The monomer–dimer gas on a three-dimensional net with coordination 4 and 5

The infinite net has sites A, B and C in each cell (r₁,r₂,r₃). The bonds are A–B, A–B(0,1,0), A–B(0,0,−1), A–C, A–C(0,0,−1), B–C(−1,0,0), B–C(−1,−1,0) and their translates, where a bare letter means cell 0. Dimers cover bonds, no two sharing a site, with activity z = 1/2. Bound the pressure p = lim (ln Z)/N per site.

Bounds are rounded outwards (lower ones down, upper ones up). Gaps and percentages come from the printed numbers.

By Heilmann–Lieb the matching polynomial's roots are real, with squares x ≤ 4(5 − 1) = 16. So p is the mean of g(x) = ½ ln(1 + (1/2)x), whose derivatives alternate in sign. By Godsil, ⟨xᵏ⟩ counts closed walks of length 2k on the tree of self-avoiding paths.

From A or B, the paths of 1, 2, … steps number 5, 18, 66, 240, 868, and the closed walks of 2, 4, … steps 5, 5² + 3×4 + 2×3 = 43, 5³ + 2×5×18 + 3×4² + 2×3² + 66 = 437, then 4831 and 56217.
From C, the paths of 1, 2, … steps number 4, 16, 60, 212, 776, and the closed walks of 2, 4, … steps 4, 4² + 4×4 = 32, 4³ + 2×4×16 + 4×4² + 60 = 316, then 3448 and 39860.
With two rings of 4 bonds per cell, the mean first departs from that on the tree of all non-reversing paths at k = 4: 13126/3 − 8×2/3 = 4370.

For k = 0, 1, …, the moments mₖ = ⟨xᵏ⟩ begin 1, 14/3, 118/3, 1190/3, 4370, 152294/3, 1833070/3, 22633366/3. The means of (16 − x)xᵏ begin 34/3, 106/3, 698/3, 5930/3, 57466/3, 603634/3.

A Gauss, Radau or Lobatto rule replaces the spectrum by a few weighted nodes with the same moments up to order K, fixing none, one or both ends of x's range as nodes. The others are the roots of a polynomial that is orthogonal under the weight which vanishes at those ends. The rule integrates a Hermite interpolant of g, whose remainder has one sign, so rules with a node at 0 give lower bounds and the others upper bounds.
K = 1: Lobatto gives (17/24) g(0) + (7/24) g(16), so p ≥ 0.320.
   Gauss gives g(14/3), so p ≤ 0.602.
K = 2: Radau gives (79/177) g(0) + (98/177) g(59/7), so p ≥ 0.457.
   Radau gives (578/657) g(53/17) + (79/657) g(16) ≈ 0.4133 + 0.1321, so p ≤ 0.546.
K = 3: Lobatto gives (781/2094) g(0) + 0.5699 g(349/53) + (57/998) g(16) ≈ 0 + 0.4151 + 0.0627, so p ≥ 0.477.
   Gauss, from the roots of 79x² − 959x + 1368, gives 0.6588 g(1.651) + 0.3412 g(10.49) ≈ 0.198 + 0.313, so p ≤ 0.511.
K = 4: Radau, from the roots of 171x² − 2695x + 8180, gives 0.28476 g(0) + 0.48599 g(4.104) + 0.22925 g(11.66) ≈ 0 + 0.271 + 0.220, so p ≥ 0.491.
   Radau, from the roots of 781x² − 7977x + 8836, gives 0.5836 g(1.264) + 0.3877 g(8.950) + 0.02871 g(16) ≈ 0.143 + 0.330 + 0.032, so p ≤ 0.505.
K = 5: Lobatto, from the roots of 2209x² − 30504x + 77287, gives 0.2524 g(0) + 0.45500 g(3.3429) + 0.27766 g(10.466) + 0.01498 g(16) ≈ 0 + 0.2235 + 0.2540 + 0.0165, so p ≥ 0.4940.
   Gauss, from the roots of 1747x³ − 33958x² + 161563x − 111256, gives 0.47399 g(0.82590) + 0.3636 g(6.225) + 0.1624 g(12.39) ≈ 0.08192 + 0.25707 + 0.16024, so p ≤ 0.4993.
K = 6: Radau, from the roots of 55628x³ − 1282805x² + 8320397x − 13182284, gives 0.20823 g(0) + 0.390771 g(2.3474) + 0.280841 g(7.8451) + 0.120154 g(12.868) ≈ 0 + 0.1517 + 0.2238 + 0.1205, so p ≥ 0.4960.
   Radau, from the roots of 52012x³ − 908741x² + 3765589x − 2155364, gives 0.4312 g(0.6795) + 0.35548 g(5.3129) + 0.2054 g(11.48) + 0.007923 g(16) ≈ 0.0631 + 0.2304 + 0.1960 + 0.0087, so p ≤ 0.4982.

Gaps are relative to the last row's midpoint, p ≈ 0.497, and some odd K are skipped.
K | p ≥ | p ≤ | gap/p
6 | 0.4960 | 0.4982 | 0.44%
7 | 0.49646 | 0.49739 | 0.19%
8 | 0.49680 | 0.49721 | 0.082%
10 | 0.496947 | 0.497023 | 0.015%
12 | 0.496974 | 0.496990 | 0.0032%
13 | 0.4969769 | 0.4969837 | 0.0014%
These rules and 13 exact moments took 2 s. The Mayer series begins 7/6 − 59/24 + 595/72 − 2185/64 ≈ −27.17, with growing terms. Over a range of z, K = 8 gives:
z | p ≥ | p ≤
1/8 | 0.203846 | 0.203848
1/4 | 0.329230 | 0.329261
1/2 | 0.49680 | 0.49721
1 | 0.7033 | 0.7061
2 | 0.941 | 0.952
5 | 1.288 | 1.326

The covered share of the sites is ρ = ⟨zx/(1 + zx)⟩. Its derivatives in x alternate too, and the rules without the top node are Padé approximants. These are the first few.
ρ ≤ 14z/(3 + 14z) = 0.7000
ρ ≥ 98z/(21 + 177z) ≥ 0.4474
ρ ≤ (1106z + 4104z²)/(237 + 2877z + 4104z²) ≤ 0.5845
ρ ≥ (2394z + 17552z²)/(513 + 8085z + 24540z²) ≥ 0.5224
ρ ≤ (24458z + 269266z² + 333768z³)/(5241 + 101874z + 484689z² + 333768z³) ≤ 0.5536
K = 13 gives 0.543631 ≤ ρ ≤ 0.543699. The Bethe approximation, which ignores rings, gives p ≈ 0.49677, and that lies 0.042% of p below the lower bound.